A lower bound from overlapping impurity models for a 12-site piece of the triangular lattice in the attractive Hubbard model

The sites, with one orbital each, lie on a triangular grid:

 1   2       3
   4   5   6   7   8
         9      10
      11  12

The 17 nearest-neighbour bonds are 1–2, 4–5–6–7–8, 11–12, 1–4, 2–4, 2–5, 3–6, 3–7, 5–9, 6–9, 7–10, 8–10, 9–11 and 9–12. The Hamiltonian is H = −t Σ hᵢⱼ + U Σ nᵢ↑nᵢ↓, where hᵢⱼ = Σσ (c†ᵢσ cⱼσ + h.c.) hops along a bond. Here t = 1 and U = −2, so energies are in units of t.

We bound E₀, the lowest energy of this finite lattice model with 11 electrons, by writing H as small impurity models plus free electrons.

Bounds are rounded outwards (lower ones down, upper ones up, after a tiny safety margin that can shift even round values). Gaps and their percentages come from the printed numbers.

The one-electron levels are −3.160, −2.432, −2.035, −1.092, −0.240, 0.779, 1 (three times), 1.418, 1.808 and 1.954, so 11 free electrons leave an open shell, with one in the orbital at 0.779. The best determinant found gives −22.424 and a Lanczos vector of spin 1/2 over 731,808 determinants gives E₀ ≤ −23.013. The difference, 0.589, serves as the correlation energy.

Let P be the spin-summed density matrix of free electrons at a temperature τ. For τ = 0.7, the best of seven tried for single sites, the chemical potential is 0.06 and the occupations, each rounded from its full value, are 1.98, 1.94, 1.90, 1.68, 1.21, 0.53, 0.41 (×3), 0.25, 0.15 and 0.12. In P, site i is tied to just one other orbital, its bath fᵢ ∝ Σ Pᵢⱼcⱼ over j ≠ i. Since −2n↑n↓ = −(n − 1)² − (n − 1), we take from H, for each site, the two-orbital piece −(nᵢ − 1)² − vΣσ(c†ᵢσfᵢσ + h.c.) + a(nᵢ − 1) + b(Σσ f†ᵢσfᵢσ − 1), with fᵢ normalized. What remains has no interaction, and the lowest energies of all the parts add up to a lower bound, although the fᵢ overlap. A piece's lowest energy is taken over all electron numbers. Below, fᵢ is row i of 100P, rounded and without its smallest entries, for the first of the equivalent sites; v, a and b are tuned; and the slack is the piece's mean in the symmetry-averaged trial state less its bound.

sites | fᵢ ∝ | v | a | b | energy ≥ | slack
1 | 44c₂ + 44c₄ − 7c₆ − 7c₉ − 6c₅ + 3c₃ | 0.5 | −0.34 | −0.27 | −1.6238 | 0.151
2, 4 | 45c₄ + 44c₁ + 37c₅ − 4c₆ − 4c₉ − 3c₃ | 0.53 | −0.27 | −0.43 | −1.7001 | 0.094
3 | 45c₆ + 44c₇ − 8c₈ − 8c₁₀ − 6c₅ − 6c₉ + 3c₁ − 3c₂ − 3c₄ − 3c₁₁ − 3c₁₂ | 0.5 | −0.33 | −0.29 | −1.6201 | 0.094
5 | 39c₆ + 39c₉ + 37c₂ + 37c₄ − 6c₁ − 6c₃ − 6c₁₁ − 6c₁₂ − 5c₇ | 0.66 | −0.44 | −0.47 | −1.9122 | 0.083
6 | 45c₃ + 39c₅ + 38c₉ + 37c₇ − 7c₁ − 7c₈ − 7c₁₀ − 6c₁₁ − 6c₁₂ − 4c₂ − 4c₄ | 0.58 | −0.33 | −0.44 | −1.7742 | 0.122
7 | 44c₃ + 43c₈ + 43c₁₀ + 37c₆ − 5c₅ − 4c₉ | 0.79 | −0.28 | −0.55 | −2.1972 | 0.060
8, 10 | 52c₁₀ + 43c₇ − 8c₃ − 7c₆ | 0.53 | −0.25 | −0.31 | −1.6759 | 0.045
9 | 43c₁₁ + 43c₁₂ + 39c₅ + 38c₆ − 7c₁ − 6c₃ − 4c₂ − 4c₄ − 4c₇ | 0.63 | −0.36 | −0.51 | −1.8733 | 0.116
11, 12 | 52c₁₂ + 43c₉ − 6c₅ − 6c₆ − 3c₃ | 0.5 | −0.22 | −0.3 | −1.6255 | 0.069

The 12 pieces add up to at least −21.0038. H's one-body matrix less theirs has eigenvalues e = −0.252, 0.328, 0.359, 0.603, 0.623, 0.626, 0.629, 0.631, 0.781, 0.943, 1.371 and 1.528, and the remainder is Σ e(n − 1) over those orbitals, plus (U/2)(11 − 12) = 1. With 11 electrons Σ e(n − 1) is at least −4.223, so E₀ ≥ 1 − 4.223 − 21.0038 = −24.2268. The 12 pieces' slacks add up to 1.042, which is 86% of the 1.2138 between this and the upper bound.

With P unrounded, τ sets how far the baths reach. A piece can also be a bond with its baths (orthogonalized to it and each other), any one-body terms and tuned shares of U. Each bound is found and verified in about 0.5 s for sites and 2.6 s for bonds, and gaps are shares of the correlation energy.

τ | neighbours' share of Σ Pᵢⱼ², i ≠ j | E₀ ≥ from 12 sites | gap | E₀ ≥ from 17 bonds | gap
0.1 | 89% | −24.426 | 240% | −23.756 | 126%
0.2 | 89% | −24.376 | 231% | −23.724 | 121%
0.3 | 91% | −24.303 | 219% | −23.703 | 117%
0.5 | 95% | −24.177 | 198% | −23.684 | 114%
0.7 | 97% | −24.154 | 194% | −23.691 | 115%
1 | 99% | −24.187 | 199% | −23.721 | 120%
2 | 99.9% | −24.308 | 220% | −23.788 | 132%

Without baths, the bounds and gaps are −28.140 (870%) for sites, −26.782 (640%) for bonds, −24.905 (321%) for triples and −24.223 (205%) for connected sets of four. At best, −23.684 ≤ E₀ ≤ −23.013. At other U, the best of those temperatures give:

U | best determinant | E₀ ≤ | τ | E₀ ≥ from sites | gap | τ | E₀ ≥ from bonds | gap
−0.5 | −18.4319 | −18.4717 | 0.3 | −18.7252 | 637% | 0.3 | −18.6071 | 340%
−1 | −19.741 | −19.897 | 0.5 | −20.437 | 346% | 0.3 | −20.197 | 192%
−4 | −28.376 | −30.186 | 1 | −32.480 | 127% | 1 | −31.593 | 78%
−8 | −44.961 | −47.147 | 2 | −51.178 | 184% | 2 | −49.895 | 126%